Casimir bounds for a Heisenberg magnet in a field on a star with three arms

Site i has spin sᵢ and spin vector Sᵢ (ħ = 1). Enclose the lowest eigenvalue E₀ of
  (a) H = S₁·S₂ + S₁·S₃ + S₁·S₄ − 2Σᵢ Sᵢᶻ, with spin 2 on site 1; 3/2 on sites 2, 3 and 4
  (b) H = S₁·S₂ + S₁·S₃ + S₁·S₄ − 2Σᵢ Sᵢᶻ, with spin 5/2 on site 1; 1/2 on sites 2, 3 and 4

(a) Giving each term its own lowest eigenvalue, E₀ ≥ −53/2. Larger blocks can do better, and the addition of angular momenta solves some of them.

If the spins of two groups of sites add up to p ≥ q, the scalar product of their spin vectors is at least −q(p + 1). Two groups of sites whose spins add up to p and q have, at total spin S, a scalar product of at least [S(S+1) − p(p+1) − q(q+1)]/2. When a block's field μ equals one of its allowed values of S, S(S+1)/2 − μS is least there. Allowing single bonds to take shares of the field, write H as the sum of the left sides in
  2(−S₂ᶻ) ≥ −3
  (1/2)(−S₃ᶻ) ≥ −3/4
  (3/2)(−S₄ᶻ) ≥ −9/4
  S₁·S₂ ≥ −(3/2)·3 = −9/2
  S₁·S₃ − (3/2)(S₁ + S₃)ᶻ ≥ (15/4 − 6 − 15/4)/2 − 9/4 = −21/4
  (2/3)S₁·S₄ ≥ −(2/3)·(3/2)·3 = −3
  (1/3)[S₁·S₄ − (3/2)(S₁ + S₄)ᶻ] ≥ (1/3)[(15/4 − 6 − 15/4)/2 − 9/4] = −7/4
The shared terms add up: −1/2 − 1·(3/2) = −2 for S₃ᶻ; −3/2 − (1/3)·(3/2) = −2 for S₄ᶻ; −1·(3/2) − (1/3)·(3/2) = −2 for S₁ᶻ; 2/3 + 1/3 = 1 for S₁·S₄. So E₀ ≥ −41/2 = −20.5.

Allowing stars (a site with some of its neighbours), write H as the sum of the left sides in
  (3/7)S₁·(S₂ + S₃ + S₄) ≥ −(3/7)·2·(11/2) = −33/7
  (4/7)[S₁·(S₂ + S₃ + S₄) − (7/2)(S₁ + S₂ + S₃ + S₄)ᶻ] ≥ (4/7)[(63/4 − 6 − 99/4)/2 − 49/4] = −79/7
Here 3/7 + 4/7 = 1 for S₁·S₂, S₁·S₃, S₁·S₄; −(4/7)·(7/2) = −2 for S₁ᶻ, S₂ᶻ, S₃ᶻ, S₄ᶻ. So E₀ ≥ −16.

For an upper bound, take the state with
  S₁ and S₂ + S₃ + S₄ (spin 9/2) coupled to spin 5/2 up, with scalar product −11 and ⟨S₁ᶻ⟩ = −10/7, ⟨S₂ᶻ⟩ = ⟨S₃ᶻ⟩ = ⟨S₄ᶻ⟩ = 55/42
In a group of sites at its largest spin p, Sᵢ acts as sᵢ/p times the group's spin, and an inner bond gives sᵢsⱼ. The moments follow from a rule: if spins p and q are coupled to total spin S with Sᶻ = S, the first has the mean z component [S(S+1) + p(p+1) − q(q+1)]/(2S + 2). This gives ⟨H⟩ = −11/3 − 11/3 − 11/3 − 2·(5/2) = −16. The bounds meet, so E₀ = −16.

(b) Term by term, E₀ ≥ −53/4.

Allowing single bonds to take shares of the field, write H as the sum of the left sides in
  2(−S₃ᶻ) ≥ −1
  2(−S₄ᶻ) ≥ −1
  (1/3)S₁·S₂ ≥ −(1/3)·(1/2)·(7/2) = −7/12
  (2/3)[S₁·S₂ − 3(S₁ + S₂)ᶻ] ≥ (2/3)[(12 − 35/4 − 3/4)/2 − 9] = −31/6
  S₁·S₃ ≥ −(1/2)·(7/2) = −7/4
  S₁·S₄ ≥ −7/4
Here 1/3 + 2/3 = 1 for S₁·S₂; −(2/3)·3 = −2 for S₁ᶻ, S₂ᶻ. So E₀ ≥ −45/4 = −11.25.

Allowing stars, write H as the sum of the left sides in
  S₁·(S₂ + S₃ + S₄) − 2(S₁ + S₂ + S₃ + S₄)ᶻ ≥ (6 − 35/4 − 15/4)/2 − 4 = −29/4
Here −1·2 = −2 for S₁ᶻ, S₂ᶻ, S₃ᶻ, S₄ᶻ. So E₀ ≥ −29/4 = −7.25.

For an upper bound, take the state with
  S₂ + S₃ + S₄ (spin 3/2) and S₁ coupled to spin 1 up, with scalar product −21/4 and ⟨S₁ᶻ⟩ = 7/4, ⟨S₂ᶻ⟩ = ⟨S₃ᶻ⟩ = ⟨S₄ᶻ⟩ = −1/4
This gives ⟨H⟩ = −7/4 − 7/4 − 7/4 − 2 = −29/4 = −7.25. The bounds meet, so E₀ = −29/4 = −7.25.